A waveguide of width 4 with one bulge

x | 0 | 3 | 7 | 11 | 14 | 15 | 17 | 18 | 20
ceiling | 4 | 3 | 2 | 5 | 8 | 5 | 2 | 2 | 4
floor | 0 | 0 | 0 | 0 | 0 | 0 | 0 | 0 | 0

Two hard walls run straight between these heights, and level beyond them. Bound the eigenvalues λₙ of −∇² below the continuum.

Bounds are rounded outwards (lower ones down, upper ones up). Gaps and percentages come from the printed numbers.

The continuum's edge is π²/16 = 0.6168503. A cross-section of width w costs at least V = π²/w², so the lowest level of −f″ + Vf is a lower bound. Trial states f(x) times the local transverse ground state instead see W = V + (π²(a² + ab + b²)/3 + (a − b)²/4)/w², where a and b are the floor's and ceiling's slopes. So every level of −f″ + Wf is an upper bound (Born–Huang).

x | w | a, b | Ww²
0 to 3 | 4 to 3 | 0, −1/3 | 28π²/27 + 1/36 = 10.26
3 to 7 | 3 to 2 | 0, −1/4 | 49π²/48 + 1/64 = 10.09
7 to 11 | 2 to 5 | 0, 3/4 | 19π²/16 + 9/64 = 11.86
11 to 14 | 5 to 8 | 0, 1 | 4π²/3 + 1/4 = 13.41
14 to 15 | 8 to 5 | 0, −3 | 4π² + 9/4 = 41.73
15 to 17 | 5 to 2 | 0, −3/2 | 7π²/4 + 9/16 = 17.83
17 to 18 | 2 | 0, 0 | π² = 9.870
18 to 20 | 2 to 4 | 0, 1 | 4π²/3 + 1/4 = 13.41

At the energy edge − κ², the solution that decays on the left starts with f′/f = κ. By Sturm, a level lies lower exactly if f has a node or ends with f′/f < −κ. In unit steps, integrate with each step's least V at κ = 0.52, and with its largest W at κ = 0. The integration carries unrounded values.

to x | w there | least V | f′/f | largest W | f′/f
1 | 11/3 | 0.617 | 0.520 | 0.763 | 0.140
2 | 10/3 | 0.734 | 0.591 | 0.924 | 0.371
3 | 3 | 0.888 | 0.700 | 1.140 | 0.622
4 | 11/4 | 1.097 | 0.834 | 1.334 | 0.801
5 | 5/2 | 1.305 | 0.957 | 1.615 | 0.969
6 | 9/4 | 1.579 | 1.093 | 1.993 | 1.152
7 | 2 | 1.950 | 1.251 | 2.523 | 1.365
8 | 11/4 | 1.305 | 1.013 | 2.965 | 1.524
9 | 7/2 | 0.806 | 0.751 | 1.568 | 1.038
10 | 17/4 | 0.546 | 0.551 | 0.968 | 0.701
11 | 5 | 0.395 | 0.388 | 0.657 | 0.437
12 | 6 | 0.274 | 0.225 | 0.536 | 0.245
13 | 7 | 0.201 | 0.058 | 0.372 | −0.017
14 | 8 | 0.154 | −0.139 | 0.274 | −0.414
15 | 5 | 0.154 | −0.404 | 1.669 | 0.549
16 | 7/2 | 0.395 | −0.592 | 1.456 | 0.845
17 | 2 | 0.806 | −0.396 | 4.459 | 1.929
18 | 2 | 2.467 | 1.204 | 2.467 | 1.392
19 | 3 | 1.097 | 0.918 | 3.352 | 1.644
20 | 4 | 0.617 | 0.633 | 1.490 | 1.017

The first ends above −0.52 with no node, so no level is below 0.3464. The second fails to show binding. These and finer steps give these levels, where with V only the first is a bound:

step | levels with V | with W
1 | 0.3558 | unbound
1/4 | 0.3949 | 0.61149
1/32 | 0.4089 | 0.5889

Cutting off a lead 1.5 widths down with a Robin wall of coefficient κ leaves a tail that costs at least its threshold minus κ². So λₙ is at least the smaller of that and the cut region's n-th level, which finite elements bound by Lehmann–Goerisch. The same functions, with tails that decay at the rate κ, give upper bounds. Binding is the edge minus the upper bound.

n | κ | lower | upper | binding/edge | gap/binding
1 | 0.3419 | 0.499908 | 0.499909 | 19.0% | 0.00086%

Neumann cuts at x = 0 and 20 leave level 2 at or above 0.9100, so exactly one level lies below the edge. Of the binding energy of λ₁, in steps of 1/32, V gives 178%, and W gives 24%.